Magnetization curves of an Ising model on the bcc lattice, with J₁ and J₃

The infinite bcc lattice consists of the integer points (x, y, z) with all three coordinates even or all odd, with metric R² = x² + y² + z². Each site has a spin σ = ±1, and H = Σ J σᵢσⱼ, counting each pair once, with couplings labelled by symmetry class.

class | R² | example | pairs per site
1 | 3 | (0,0,0) to (1,1,1) | 4
3 | 8 | (0,0,0) to (2,2,0) | 6

Bound the least energy per site E₀ at each magnetization M from 0 to 1, for (J₁, J₃) = (10, 9), (1, 1) and (3, 1).

With spatial averages M = ⟨σ⟩ and C = ⟨σᵢσⱼ⟩, the energy per site is E = 4J₁C₁ + 6J₃C₃. An inequality that holds in every state of a small cluster can be averaged over all the cluster's symmetry images. That makes it a linear constraint on these moments in any configuration, periodic or not. Below, a, b, c, … are the values on a cluster's sites, in order, and brackets give the classes of their pairs. Coexisting domains of two structures attain the chord between their points (M, E). Kanamori's method proves a chord to be E₀ by writing E minus the chord as a sum of nonnegative terms.

For (10, 9), E = 40C₁ + 54C₃. A search of periodic cells suggests these structures, with moments (M, C₁, C₃):
I: σ = −1 only where 3x − z ≡ 0, 2 mod 8 (4-site cell); (0, −1/2, 0); E = −20
II: σ = −1 only where 2x + z ≡ 0, 2 mod 5 (5-site cell); (1/5, −1/5, −1/5); E = −94/5
III: σ = −1 only where z ≡ 0 mod 3 (3-site cell, C11b order); (1/3, −1/3, 1/9); E = −22/3
IV: σ = −1 only where 2x − z ≡ 0 mod 5 (5-site cell); (3/5, 1/5, 1/5); E = 94/5
V: σ = +1 everywhere; (1, 1, 1); E = 94

On the centred tetrahedron a (0,0,0), b (2,2,0), c (1,1,1), d (2,0,2), e (0,2,2) [ac, bc, cd, ce in class 1; ab, ad, ae, bd, be, de in 3], ⟨(a+b+c+d+e)²⟩ = 5 + 8C₁ + 12C₃ ≥ 1, as the sum is odd, so L₁ = 1 + 2C₁ + 3C₃ ≥ 0.
On the sites of L₁, ⟨(a+b+2c+d+e−1)²⟩ = 9 − 12M + 16C₁ + 12C₃ ≥ 1, so L₂ = 2 − 3M + 4C₁ + 3C₃ ≥ 0.
Chord I–II is exact, as E − (6M − 20) = 16L₁ + 2L₂ ≥ 0.
On the sites of L₁, ⟨(a+b+c+d+e−2)²⟩ = 9 − 20M + 8C₁ + 12C₃ ≥ 1, so L₃ = 2 − 5M + 2C₁ + 3C₃ ≥ 0.
Chord II–III is exact, as E − (86M − 36) = 2L₂ + 16L₃ ≥ 0.
On (0,0,0), (1,1,1) [in class 1], L₄ = ⟨(1−a)(1−b)⟩ = 1 − 2M + C₁ ≥ 0.
Chord III–IV is exact, as E − (98M − 40) = 18L₃ + 4L₄ ≥ 0.
On (0,0,0), (2,2,0) [in class 3], L₅ = ⟨(1−a)(1−b)⟩ = 1 − 2M + C₃ ≥ 0.
Chord IV–V is exact, as E − (188M − 94) = 40L₄ + 54L₅ ≥ 0.

So in a field, with energy E − hM, M = 0 for 0 < h < 6, M = 1/5 for 6 < h < 86, M = 1/3 for 86 < h < 98, M = 3/5 for 98 < h < 188 and M = 1 for h > 188. A linear program at fixed M also bounds E₀, starting from the range that the one-site moment leaves each term alone (Fréchet's inequalities). The table gives its bound at the M of I, II, III and IV as larger clusters are admitted, and the worst gap there, relative to the 564/25 by which II beats a random arrangement with the same M, which has E = 94/25.

M | 0 | 1/5 | 1/3 | 3/5 | gap
each term alone (Fréchet) | −94 | −282/5 | −94/3 | 94/5 | 328%
plus L on ≤ 5 sites | −20 | −94/5 | −22/3 | 94/5 | 0

For (1, 1), E = 4C₁ + 6C₃. The candidates are:
I: M = 0, E = −2
II: M = 1/5, E = −2
IV: M = 3/5, E = 2
V: M = 1, E = 10

Chord I–II is exact, as E + 2 = 2L₁ ≥ 0.
Chord II–IV is exact, as E − (10M − 4) = 2L₃ ≥ 0.
Chord IV–V is exact, as E − (20M − 10) = 4L₄ + 6L₅ ≥ 0.
So M = 1/5 for 0 < h < 10, M = 3/5 for 10 < h < 20 and M = 1 for h > 20.

For (3, 1), E = 12C₁ + 6C₃. The candidates are:
VI: σ = −1 only where x ≡ 0 mod 2 (2-site cell, B2 order); (0, −1, 1); E = −6
III: M = 1/3, E = −10/3
IV: M = 3/5, E = 18/5
V: M = 1, E = 18

On the 8-site cluster a (1,1,−1), b (0,0,0), c (2,0,0), d (0,2,0), e (1,−1,1), f (−1,1,1), g (1,1,1), k (0,0,2), add these lines, whose means follow the arrows:
  −(a + b + c + d + e + f + g + k) → −8M
  ab + ac + ad + be + bf + ce + cg + df + dg + ek + fk + gk → 12C₁
  ae + af + cd + ck + dk + ef → 6C₃
Over 2⁸ states the least sum is −6, so L₆ = 3 − 4M + 6C₁ + 3C₃ ≥ 0.
Chord VI–III is exact, as E − (8M − 6) = 2L₆ ≥ 0.
Chord III–IV is exact, as E − (26M − 12) = 2L₃ + 8L₄ ≥ 0.
Chord IV–V is exact, as E − (36M − 18) = 12L₄ + 6L₅ ≥ 0.
So M = 0 for 0 < h < 8, M = 1/3 for 8 < h < 26, M = 3/5 for 26 < h < 36 and M = 1 for h > 36. At M = 0 the linear program's bound, with Fréchet's inequalities always kept, drops from −6 to −8 without L₆. No other single L matters there.

The searches whose results were kept took 0.2 s, with candidate clusters and inequalities already listed.